Inner projections for Hooke's atom

Two electrons in ℝ³ have H = ½(p₁² + p₂² + r₁² + r₂²) + V in oscillator units, with V = 3/r at distance r. In atomic units that is ω = 1/9. E is the second level with relative angular momentum 1 (a triplet) and an unexcited centre of mass.

Bounds are rounded outwards (lower ones down, upper ones up). Gaps come from the printed numbers.

Write the state as f(r) times the free r exp(−r²/4). On f, H = 4 + K + V, and means ⟨…⟩ have the weight r⁴ exp(−r²/2). Here Krᵏ = k rᵏ − k(k + 3) rᵏ⁻², so Kr = −4/r + r and Kr² = −10 + 2r². Its levels are 0, 2, 4, 6, … ⟨Krᵏ⟩ = 0 and ⟨r⟩ = μ = (8/3)√(2/π) ≈ 2.127692 give ⟨r⁻¹⟩ = (1/4)μ, ⟨r²⟩ = 5, ⟨r³⟩ = 6μ, ⟨r⁴⟩ = 35 and ⟨r⁵⟩ = 48μ.

Schwarz's inequality gives V ≥ |g⟩⟨g|/⟨g²/V⟩ for any g. Choosing g = (K − ε)f makes this weaker repulsion solvable: it lifts as many of K's levels above ε as the quadratic form G = ⟨fg⟩ + ⟨g²/V⟩ has negative directions. Try f = 1 − (1/5)r², with Kf = 2 − (2/5)r² and 1/V = r/3:
⟨f²⟩ = ⟨1 − (2/5)r² + (1/25)r⁴⟩ = 1 − 2 + 7/5 = 2/5
⟨rf²⟩ = ⟨r − (2/5)r³ + (1/25)r⁵⟩ = μ − (12/5)μ + (48/25)μ = (13/25)μ.
So G ≈ 0.36880(ε − 2)² − 0.40000(ε − 2), negative from 2.000 to 3.085. Hence E − 4 ≥ 3.084.

At ε = 3.32, one of two levels must be lifted:
f = 1 + 1.98r − 0.963r²
g = −7.92/r + 6.31 − 4.5936r + 1.27116r²
⟨fg⟩ ≈ −4.291438
⟨g²/V⟩ ≈ 4.291022.
G ≈ −0.000416 < 0, so E − 4 ≥ 3.32. Bazley's projection on 2, 3, 4, 8 and 16 of K's eigenfunctions gives 3.254, 3.322, 3.336, 3.3477 and 3.35014.

Building f from the first n of 1, r, r², …, with Rayleigh–Ritz in the same, encloses E − 4. Gaps are relative to V's shift of this level, about 1.35.
n | lower | upper | gap | time
3 | 3.320 | 3.376 | 4.1% | 9 ms
4 | 3.35075 | 3.35095 | 0.015% | 10 ms
6 | 3.350902731 | 3.350902745 | 1.0×10⁻⁶% | 20 ms
So 7.350902731 ≤ E ≤ 7.350902745.